Adding strictly correlated electrons to 6 sites of a simple cubic lattice

A finite lattice model has any number of electrons, at most one per site. The sites are A (1,0,0), B (0,0,1), C (1,0,1), D (2,0,1), E (1,1,1), F (0,0,2). The screened pair energy 200 exp(−r/5)/r is rounded to w = 164, 107, 82, 67, 57 at squared distances r² = 1, 2, 3, 4, 5. For 0 ≤ x ≤ 0.9 the mean occupations are ρ = A x, B 0.6, C 0.1 + x, D 0.3, E 0.5, F 0.9. A plan is a mixture of configurations (lists of occupied sites) with these means, and V(x) is the least mean repulsion of any plan.

The pair energies are
    B   C   D   E   F
A 107 164 107 107  57
B     164  67 107 164
C         164 164 107
D             107  57
E                  82

Lower bounds. For a potential u on the sites, let c be the least of repulsion minus summed u over the 64 configurations. Averaging over a plan gives V(x) ≥ c + Σ u_i ρ_i(x), a line of slope u_A + u_C. Each u below is optimal at the stated x, and a configuration that attains c is in brackets.
1. At x = 0, u = (164, 271, 214, 124, 189, 246) has c = 328 − 681 = −353 (ABF) and Σuρ = 537.1 + 378x, so V ≥ 184.1 + 378x.
2. At x = 0.9, u = (435, 517, 631, 395, 435, 385) has c = 1158 − 2363 = −1205 (ABCDF) and Σuρ = 1055.8 + 1066x, so V ≥ −149.2 + 1066x.
3. Lines 1 and 2 cross at x ≈ 0.48, where u = (278, 385, 392, 238, 303, 303) has c = 559 − 1204 = −645 (ABDF) and Σuρ = 765.8 + 670x, so V ≥ 120.8 + 670x.
4. Lines 1 and 3 cross at x ≈ 0.22, where u = (221, 328, 328, 181, 246, 271) has c = 328 − 820 = −492 (ABF) and Σuρ = 650.8 + 549x, so V ≥ 158.8 + 549x.
5. Lines 2 and 3 cross at x ≈ 0.68, where u = (328, 435, 492, 288, 353, 353) has c = 763 − 1608 = −845 (ABCF) and Σuρ = 890.8 + 820x, so V ≥ 45.8 + 820x.
6. Lines 1 and 4 cross at x ≈ 0.15, where u = (174, 281, 274, 174, 239, 246) has c = 246 − 659 = −413 (AEF) and Σuρ = 589.1 + 448x, so V ≥ 176.1 + 448x.
7. Lines 3 and 4 cross at x ≈ 0.31, where u = (271, 378, 378, 231, 296, 303) has c = 559 − 1183 = −624 (ABDF) and Σuρ = 754.6 + 649x, so V ≥ 130.6 + 649x.
8. Lines 2 and 5 cross at x ≈ 0.79, where u = (371, 453, 535, 331, 371, 328) has c = 763 − 1687 = −924 (ABCF) and Σuρ = 905.3 + 906x, so V ≥ −18.7 + 906x.
9. Lines 1 and 6 cross at x ≈ 0.11, where u = (164, 271, 254, 164, 229, 246) has c = 246 − 639 = −393 (AEF) and Σuρ = 573.1 + 418x, so V ≥ 180.1 + 418x.
10. Lines 4 and 6 cross at x ≈ 0.17, where u = (203, 310, 310, 181, 246, 253) has c = 246 − 702 = −456 (AEF) and Σuρ = 622 + 513x, so V ≥ 166 + 513x.
11. Lines 4 and 7 cross at x ≈ 0.28, where u = (239, 346, 346, 199, 264, 271) has c = 321 − 849 = −528 (ABE) and Σuρ = 677.8 + 585x, so V ≥ 149.8 + 585x.
12. Lines 2 and 8 cross at x ≈ 0.82, where u = (410, 492, 581, 370, 410, 360) has c = 773 − 1853 = −1080 (ABCD) and Σuρ = 993.3 + 991x, so V ≥ −86.7 + 991x.
13. Lines 6 and 10 cross at x ≈ 0.16, where u = (196, 303, 296, 174, 239, 246) has c = 246 − 681 = −435 (AEF) and Σuρ = 604.5 + 492x, so V ≥ 169.5 + 492x.

Upper bounds. At both ends, and wherever the highest line changes, a plan attains it:
x = 0: 0.3 BDF + 0.3 EF + 0.1 BE + 0.1 BEF + 0.1 BF + 0.1 CF costs 0.3·288 + 0.3·82 + 0.1·107 + 0.1·353 + 0.1·164 + 0.1·107 = 184.1.
Lines 1 and 9, x = 4/40 = 0.1: 0.3 BDF + 0.2 BEF + 0.2 CF + 0.1 AEF + 0.1 BE + 0.1 EF costs 0.3·288 + 0.2·353 + 0.2·107 + 0.1·246 + 0.1·107 + 0.1·82 = 221.9.
Lines 9 and 6, x = 4/30 = 2/15: 4/15 BDF + 7/30 BEF + 7/30 CF + 2/15 AEF + 0.1 BE + 1/30 DEF costs (4/15)·288 + (7/30)·353 + (7/30)·107 + (2/15)·246 + 0.1·107 + (1/30)·246 = 1415/6.
Lines 6 and 13, x = 6.6/44 = 0.15: 0.25 BDF + 0.25 BEF + 0.25 CF + 0.15 AEF + 0.05 BDE + 0.05 BE costs 0.25·288 + 0.25·353 + 0.25·107 + 0.15·246 + 0.05·281 + 0.05·107 = 243.3.
Lines 13 and 10, x = 3.5/21 = 1/6: 4/15 BEF + 7/30 BDF + 7/30 CF + 1/6 AEF + 1/15 BDE + 1/30 BC costs (4/15)·353 + (7/30)·288 + (7/30)·107 + (1/6)·246 + (1/15)·281 + (1/30)·164 = 251.5.
Lines 10 and 4, x = 7.2/36 = 0.2: 0.3 BDF + 0.2 AEF + 0.2 BEF + 0.1 BC + 0.1 CEF + 0.1 CF costs 0.3·288 + 0.2·246 + 0.2·353 + 0.1·164 + 0.1·353 + 0.1·107 = 268.6.
Lines 4 and 11, x = 9/36 = 0.25: 0.3 BDF + 0.25 AEF + 0.15 CEF + 0.1 BC + 0.1 BCF + 0.1 BEF costs 0.3·288 + 0.25·246 + 0.15·353 + 0.1·164 + 0.1·435 + 0.1·353 = 296.05.
Lines 11 and 7, x = 19.2/64 = 0.3: 0.3 AEF + 0.3 BCF + 0.2 BDF + 0.1 BDE + 0.1 CEF costs 0.3·246 + 0.3·435 + 0.2·288 + 0.1·281 + 0.1·353 = 325.3.
Lines 7 and 3, x = 9.8/21 = 7/15: 1/3 ACF + 0.3 BDEF + 1/6 BCF + 0.1 ABE + 1/15 CEF + 1/30 ABEF costs (1/3)·328 + 0.3·584 + (1/6)·435 + 0.1·321 + (1/15)·353 + (1/30)·624 = 6502/15.
Lines 3 and 5, x = 75/150 = 0.5: 0.4 ACF + 0.3 BDEF + 0.1 ABEF + 0.1 BCE + 0.1 BCF costs 0.4·328 + 0.3·584 + 0.1·624 + 0.1·435 + 0.1·435 = 455.8.
Lines 5 and 8, x = 64.5/86 = 0.75: 0.4 ACEF + 0.2 ABCF + 0.15 ABDF + 0.15 BCDF + 0.1 BCE costs 0.4·681 + 0.2·763 + 0.15·559 + 0.15·723 + 0.1·435 = 660.8.
Lines 8 and 12, x = 68/85 = 0.8: 0.4 ACEF + 0.3 ABCF + 0.2 BCDF + 0.1 ABDE costs 0.4·681 + 0.3·763 + 0.2·723 + 0.1·602 = 706.1.
Lines 12 and 2, x = 62.5/75 = 5/6: 0.4 ACEF + 4/15 ABCF + 1/6 BCDF + 1/15 ABCD + 1/15 ABDEF + 1/30 ABCE costs 0.4·681 + (4/15)·763 + (1/6)·723 + (1/15)·773 + (1/15)·962 + (1/30)·813 = 11087/15.
x = 0.9: 0.4 ACEF + 0.2 ABCDF + 0.2 ABCF + 0.1 ABCE + 0.1 BCDF costs 0.4·681 + 0.2·1158 + 0.2·763 + 0.1·813 + 0.1·723 = 810.2.
Mixing neighbouring plans attains it in between, so V is exact throughout. Its greatest sag below its end-to-end chord is 76.13, and relative to that the largest gap was 103% with 2 lines, 36% with 3 or 4, 4.8% with 5 to 7, 1.7% with 8 to 11 and 0.31% with 12.

At a kink two potentials are optimal, so their difference stops a combination of counts n from fluctuating:
x | slope | in every optimal plan
0.1 | 378 → 418 | n(CDE) = 1
2/15 | 418 → 448 | 2n(C) + n(ABDE) = 2
0.15 | 448 → 492 | n(ABC) = 1
1/6 | 492 → 513 | 2n(C) + n(ABDEF) = 3
0.2 | 513 → 549 | n(ABCF) = 2
0.25 | 549 → 585 | n(ABCDE) = 2
0.3 | 585 → 649 | n(ABCDEF) = 3
7/15 | 649 → 670 | 2n(C) + n(ABDE) = 3
0.5 | 670 → 820 | 2n(C) + n(ABDEF) = 4
0.75 | 820 → 906 | 43n(ACD) + 18n(BE) − 25n(F) = 79, and also n(ABCDE) = 3
0.8 | 906 → 991 | 46n(C) + 39n(ABDE) + 32n(F) = 156, and also n(ACD) = 2
5/6 | 991 → 1066 | 2n(C) + n(ABDEF) = 5
For any bias b between 670 and 820, V(x) − bx is least at x = 0.5. Of the slope's overall rise of 688, the kinks where the total number is sharp carry 64 at x = 0.3 (three electrons) and 85 at x = 0.8 (four electrons).